The mixture A₃B₂ in a one-dimensional trap, with contact forces

Three bosons A of mass 3 and two bosons B of mass 1 move in ℝ, each with p²/2m + ½mx² (ħ = ω = 1). A pair at distance r has V = −δ(r) for AA, V = 2δ(r) for AB and V = 0 for BB. E is the ground-state energy.

Bounds, including those on the pairs' levels, are rounded outwards (lower ones down, upper ones up). The gap and percentages come from the printed numbers.

The total mass is 9 + 2 = 11. Post's identity makes H − 1/2 a sum of pair terms ½wp² + ½kr² + V, with k = mm′/11 and w = (m + m′)²/(11mm′). For gδ(r) the lowest level is η√(wk), where 2Γ(¾ − η/2)/Γ(¼ − η/2) = −γ and γ = g/(w³k)^¼.
pair | number | k | w | √(wk) | γ | η | level ≥
AA | 3 | 9/11 | 4/11 | 0.54545 | −2.245366 | −2.47393 | −1.3495
AB | 6 | 3/11 | 16/33 | 0.36364 | 4.7631 | 1.28732 | 0.4681
BB | 1 | 1/11 | 4/11 | 0.1818 | 0 | 0.5000 | 0.0909
So E ≥ 0.5 − 3 × 1.3495 + 6 × 0.4681 + 0.0909 = −0.6490.

The internal kinetic energy of A₃ and B₂ can be reshared, since any normalized mix of pᵢ − P/N, pⱼ − P′/N′ and two species' relative momentum is conjugate to r, with P and P′ their total momenta. A share s from N bosons of total mass M gives like pairs w = 4s/M, and n unlike pairs √w = Σ√(s(N − 1)²/Mn) + √((M + M′)²/11MM′n). A gives 0.985 (was 9/11) to AA and 0.015 (was 2/11) to AB; B gives 0.953 (was 9/11) to AB and 0.047 (was 2/11) to BB (20 ms to optimize).
pair | w, rounded down | √(wk) | γ | η | level ≥
AA | 0.985 × 4/9 ≥ 0.43777 | 0.5985 | −1.9537 | −1.8484 | −1.1063
AB | [√(0.015 × 2/27) + √(0.953 × 1/12) + √(11/108)]² ≥ 0.40231 | 0.3312 | 5.479 | 1.3119 | 0.4345
BB | 0.047 × 2 ≥ 0.094000 | 0.09244 | 0 | 0.5000 | 0.0462
Now E ≥ 0.5 − 3 × 1.1063 + 6 × 0.4345 + 0.0462 = −0.1657.

From above take exp(−½Σar²), with a = 4.6 for AA, 0.054 for AB and 0.15 for BB. A pair has ⟨r²⟩ = (1/2)R and ⟨δ⟩ = 1/√(πR), where R is its resistance in a network of conductances a. Modes within A have stiffness 3 × 4.6 + 2 × 0.054 = 13.908 and within B have stiffness 3 × 0.054 + 2 × 0.15 = 0.462. Energies are rounded up.
pair | R | (1/4)a(1/m + 1/m′) | (1/4)kR | ⟨V⟩ | all such pairs
AA | 2/13.908 ≈ 0.143802 | 0.7667 | 0.0295 | −1.4877 | −2.0745
AB | (2/3)/13.908 + (1/2)/0.462 + 1/0.3240 ≈ 4.2166 | 0.0180 | 0.2875 | 0.5496 | 5.1306
BB | 2/0.462 ≈ 4.329 | 0.0750 | 0.0984 | 0 | 0.1734
With the centre of mass, E ≤ 3.7295.

So −0.1657 ≤ E ≤ 3.7295. The gap 3.8952 is 50% of the trial state's Σ|⟨V⟩| = 7.76, and resharing closed 11% of Post's. Gaussians of the unrounded widths overshoot the reshared levels by totals of 1.2275 for AA, 2.5587 for AB and 0.0576 for BB, leaving 0.0514 for the trial state's extra kinetic energy and rounding. Whether E is above the free 2.5 stays open.

Changing only AB gives:
V for AB | A's share to AB | Post | reshared | upper
−2δ(r) | 0.426 | −28.185 | −24.754 | −15.561
δ(r) | 0.009 | −0.991 | −0.450 | 1.915
4δ(r) | 0.021 | −0.432 | 0.014 | 6.655